Squares of differential operators for a position-dependent mass

On the line, with p = −i d/dx, let H = (1/2)px²p + p² + 2x². Enclose E₀, the infimum of ⟨H⟩.

Bounds are rounded outwards (lower ones down, upper ones up). Gaps and percentages come from the rounded numbers as printed.

H is real, so take ψ real. Products are reduced by parts: ∫fψψ′ = −½∫f′ψ².

The squares
  (1/2)‖xψ′‖² = ⟨(1/2)px²p⟩
  ‖ψ′ + (7/5)xψ‖² = ⟨p² + (49/25)x² − 7/5⟩
  (1/25)‖xψ‖² = ⟨(1/25)x²⟩
add up to ⟨H − 7/5⟩, so E₀ ≥ 7/5 = 1.4.

Mixing xψ′ into the squares does better:
  (1/2)‖xψ′ + (1/2)ψ‖² = ⟨(1/2)px²p − 1/8⟩
  ‖ψ′ + (7/5)xψ‖² = ⟨p² + (49/25)x² − 7/5⟩
  (1/25)‖xψ‖² = ⟨(1/25)x²⟩
These add up to ⟨H − 61/40⟩, so E₀ ≥ 61/40 = 1.525.

The state e^(−3x²/4) has ⟨px²p⟩ = 3/4, ⟨p²⟩ = 3/4 and ⟨x²⟩ = 1/3, so E₀ ≤ 3/8 + 3/4 + 2/3 = 43/24 < 1.792.

So 1.525 ≤ E₀ ≤ 1.792, a gap of 18% of the height above the least value of H's Weyl symbol (1.52). Numerically (uncertified) E₀ ≈ 1.7652. On the same scale the lower bounds 1.400 and 1.525 miss it by 24% and 16%, and the upper by 1.8%.